Weighted Anderson clusters for the spin-(½, 1, ½) Heisenberg trimerized chain

Each cell n ∈ ℤ has spins aₙ, bₙ and cₙ of lengths ½, 1 and ½ (ħ = 1), and

H = Σₙ [aₙ·bₙ + bₙ·cₙ + 2 cₙ·aₙ₊₁].

Bound the ground-state energy per cell, e, by sharing each coupling among its copies in a finite cluster, equally and then optimally.

Gaps and percentage ranges come from the printed, rounded bounds, and the ranges are rounded outwards (lower ends down, upper ends up).

If the translates of K add up to H, then e is at least K's lowest level. All bounds are verified and rounded outwards. On the consecutive sites b₁, c₁, a₂, b₂ (written b₁…b₂), equal shares give

K = a₂·b₂ + b₁·c₁ + 2 c₁·a₂.

For total spin 0, with b₁ + c₁ of length ½ or 3/2, the matrix is [[−13/6, 2√2/3], [2√2/3, 1/6]]. The sectors of K begin at −2.5 for total spin 0 (2 multiplets), −2.351 for 1 (4), −1.686 for 2 (3) and 1.5 for 3 (1). So e ≥ −2.5.

On a₁…b₂, equal shares give

K = (1/2) (a₁·b₁ + a₂·b₂) + b₁·c₁ + 2 c₁·a₂.

The sectors of K begin at −2.531 for total spin ½ (6 multiplets), −2.224 for 3/2 (7), −1.447 for 5/2 (4) and 1.5 for 7/2 (1). The lowest is a root of 16λ³ + 28λ² − 32λ − 1. So e ≥ −2.531.

The lowest multiplet has ⟨a₁·b₁⟩ = −0.98 and ⟨a₂·b₂⟩ = −0.66. To first order, moving part of a positive coupling to a copy with a higher mean raises the level. Optimizing and rounding gives

K = 0.1 a₁·b₁ + 0.9 a₂·b₂ + b₁·c₁ + 2 c₁·a₂.

The sectors of K begin at −2.4531 for total spin ½, −2.252 for 3/2, −1.625 for 5/2 and 1.5 for 7/2. So e ≥ −2.454.

Matrix-product states of bond dimension χ give e ≤ −2.303 (χ = 2), −2.378 (χ = 4), −2.3912 (χ = 8) and −2.3916 (χ = 16 to 48). For 10 of the 23 clusters tried, picked by their results, the table has the lower bound with equal shares, that level's total spin, and the bound with optimized shares. A gap is the distance to −2.3916 as a fraction of |e| ≈ 2.3916.

cluster | spins | states | equal shares | total spin | gap | optimized | gap | time
b₁…b₂ | 4 | 36 | −2.5 | 0 | 4.5% | −2.5 | 4.5% | 0.01 s
c₁…a₃ | 5 | 48 | −2.452 | 1 | 2.5% | −2.452 | 2.5% | 0.01 s
b₁…a₃ | 6 | 144 | −2.559 | 0 | 7.0% | −2.452 | 2.5% | 0.02 s
b₁…b₃ | 7 | 432 | −2.409 | 1 | 0.73% | −2.406 | 0.60% | 0.04 s
c₁…a₄ | 8 | 576 | −2.480 | 0 | 3.7% | −2.429 | 1.6% | 0.1 s
a₁…b₃ | 8 | 864 | −2.479 | ½ | 3.7% | −2.406 | 0.60% | 0.1 s
b₁…c₃ | 8 | 864 | −2.479 | ½ | 3.7% | −2.406 | 0.60% | 0.1 s
b₁…a₄ | 9 | 1728 | −2.465 | 1 | 3.1% | −2.4014 | 0.41% | 0.2 s
b₁…b₄ | 10 | 5184 | −2.408 | 0 | 0.69% | −2.4012 | 0.40% | 0.3 s
a₁…b₄ | 11 | 10368 | −2.455 | ½ | 2.7% | −2.3983 | 0.28% | 0.9 s

So −2.3983 ≤ e ≤ −2.3916. The lower bound comes from the row a₁…b₄, by a separate certificate that is not printed. Optimized, b₁…b₃ already beats the −2.408 of ten spins with equal shares. The cluster c₁…a₄, which cuts b₁·c₁ on the left and a₄·b₄ on the right, leaves an optimized gap of 0.0374, which is 2.6 times the 0.0144 of a₁…b₃, which cuts c₀·a₁ on the left and b₃·c₃ on the right. On b₁…a₄ optimizing gains 0.0636. With the rest kept equal, reweighting aₙ·bₙ and bₙ·cₙ alone recovers 72% of the unrounded gain; cₙ·aₙ₊₁ alone, 92% (separate gains need not add up).

On a₁…b₄, the rounded shares below, listed from left to right, prove e ≥ −2.39831. This cluster's −2.3983 in the table above uses the shares before rounding. At the optimum, some state of the lowest level gives all copies of a term one mean. The means are uncertified.

term | copies' means at equal shares | new shares | common mean at the optimum | trial state
aₙ·bₙ | −0.99, −0.73, −0.71, −0.74 | 0.01, 0.34, 0.49, 0.16 | −0.783 | −0.787
bₙ·cₙ | −0.74, −0.74, −0.74 | 0.19, 0.5, 0.31 | −0.783 | −0.787
cₙ·aₙ₊₁ | −0.46, −0.46, −0.46 | 0.53, 1, 0.47 | −0.416 | −0.409

The classical energy is −1.5, so fluctuations deepen it by 59.4 to 59.9%. Linear spin-wave theory gives −2.3127, above [−2.3983, −2.3916].

With coupling J on cₙ·aₙ₊₁, the cluster a₁…b₂ has these rounded best shares. The upper bounds use χ ≤ 16.

J | equal-share bound | shares of aₙ·bₙ | e ≥ | e ≤
0.5 | −2.0295 | 0.25, 0.75 | −2.0261 | −2.0204
1 | −2.128 | 0.25, 0.75 | −2.112 | −2.088
3 | −3.109 | 0.1, 0.9 | −2.953 | −2.880
4 | −3.766 | 0, 1 | −3.562 | −3.477